Stability against breakup of charges (+2, −1, −1, −1) of masses (10, 1.5, 1.5, 1) in a plane

Four point charges move in a continuous plane, with H = Σ pᵢ²/2mᵢ + Σᵢ<ⱼ qᵢqⱼ/rᵢⱼ and ħ = 1. Particles 1 to 4 have charges +2, −1, −1, −1 and masses 10, 1.5, 1.5, 1. E is the bottom of the spectrum, at zero total momentum, with identical particles symmetric in space. Labels such as 12 name groups of particles. Is there a bound state, and by how much?

All bounds are rounded outwards (lower ones down, upper ones up), with T and the required −V rounded up. Percentages come from the printed numbers and, except the first trial function's, are rounded down.

By the HVZ theorem the continuum starts at the lowest breakup into two fragments. A trial energy proves binding only against lower bounds on those. A fragment with no attraction counts as 0, and a pair with attraction −g/r and ν = 1/mᵢ + 1/mⱼ has −2g²/ν. Triples are bounded below by a verified local energy (Barta) or by their pairs. Upper bounds come from Gaussians or from their own breakups. Rounded outwards:
12, 13: g = 2, ν = 23/30, energy [−10.4348, −10.4347]
14: g = 2, ν = 1.1, energy [−7.2728, −7.2727]
123: [−15.5202, −15.4669], at least 48% below its pair 12
124, 134: [−13.3963, −13.3376], at least 27% below its pair 12

The breakups, up to symmetry, are:
fragments | their charges | energy
123 + 4 | 0, −1 | [−15.5202, −15.4669]
124 + 3 | 0, −1 | [−13.3963, −13.3376]
12 + 34 | +1, −2 | [−10.4348, −10.4347]
14 + 23 | +1, −2 | [−7.2728, −7.2727]
234 + 1 | −3, +2 | 0
The lowest is 123 + 4.

A first trial function is exp(−Σ aᵢⱼrᵢⱼ²), with a₁₂ = a₁₃ = 7.2, a₁₄ = 0.035 and the rest zero. Its kinetic energy is Σaν ≈ (2 × 7.2 × 23/30 + 0.035 × 1.1) ≈ 11.08. Each ⟨1/r⟩ is √(2π/Ω), where Ω is the pair's resistance in a network of conductances aᵢⱼ: Ω₁₂ = Ω₁₃ = 0.1389, Ω₁₄ = 28.57, Ω₂₃ = 0.2778, Ω₂₄ = Ω₃₄ = 28.71. The potential energy is −4 × 6.726 − 2 × 0.4690 + 4.756 + 2 × 0.4678 ≈ −22.15. The total, about −11.07, is 29% short of −15.5202.

Sums of such Gaussians, symmetrized and with every aᵢⱼ locally optimized as a random search adds terms, under a growing cap on their widths, give in ball arithmetic the upper bounds U. Margins are relative, and rounded down.
Gaussians | U | margin below −15.5202 | below −15.4669 (no proof) | seconds
1 | −12.78 | −17.7% | −17.4% | 0.08
3 | −15.11 | −2.65% | −2.31% | 0.2
8 | −15.40 | −0.775% | −0.433% | 0.8
20 | −15.5534 | 0.213% | 0.559% | 1.5
60 | −15.6145 | 0.607% | 0.954% | 3.5
200 | −15.6201 | 0.643% | 0.990% | 14

U first passes −15.5202 with 20 Gaussians. The system is bound, by at least 0.0999. A separate splitting of H into triples gives E ≥ −16.190, so the binding energy is at most 0.724.

In the last trial state (⟨1/r⟩ is rounded so as to raise the energy, and ⟨r⟩ is uncertified):
pairs | qᵢqⱼ | ⟨1/r⟩ | ⟨r⟩ | ⟨r⟩ of the pair alone
12, 13 | −2 | 8.5081 | 0.258 | 0.192
14 | −2 | 2.5803 | 1.12 | 0.275
23 | +1 | 4.3352 | 0.394 | –
24, 34 | +1 | 1.8090 | 1.19 | –
Its potential energy is thus V ≤ −31.239, and its kinetic energy is found to be T ≤ 20.171/m₁ + 9.3626/m₂ + 9.3626/m₃ + 1.1197/m₄. For other masses the same state, best dilated, gives E ≤ −V²/(4T). That proves binding if it's below each breakup whose fragments don't have opposite charges, since a 1/r tail binds any that do. For a fragment of three or more, lighter particles keep the lower bound, and ones f times as heavy at worst multiply it by f. For example:
change | T | E ≤ | those breakups ≥ | verdict
m₁ × 0.97 | 15.683 | −15.556 | −15.521 (123 + 4) | bound
m₁ × 1.03 | 15.562 | −15.677 | −15.986 (123 + 4) | undecided
m₂ × 0.97 | 15.814 | −15.427 | −15.521 (123 + 4) | undecided
m₂ × 1.03 | 15.439 | −15.802 | −15.986 (123 + 4) | undecided
m₄ × 0.97 | 15.655 | −15.584 | −15.521 (123 + 4) | bound
m₄ × 1.03 | 15.588 | −15.651 | −15.521 (123 + 4) | bound
m₂ and m₃ × 0.97 | 16.007 | −15.241 | −15.521 (123 + 4) | undecided
m₂ and m₃ × 1.03 | 15.257 | −15.990 | −15.986 (123 + 4) | bound
At the original masses it's enough that −V ≥ 31.142 > √(4 × 15.621 × 15.5202). The repulsions add up to at most 7.954 and can only raise thresholds, so they could all be 1.2% stronger.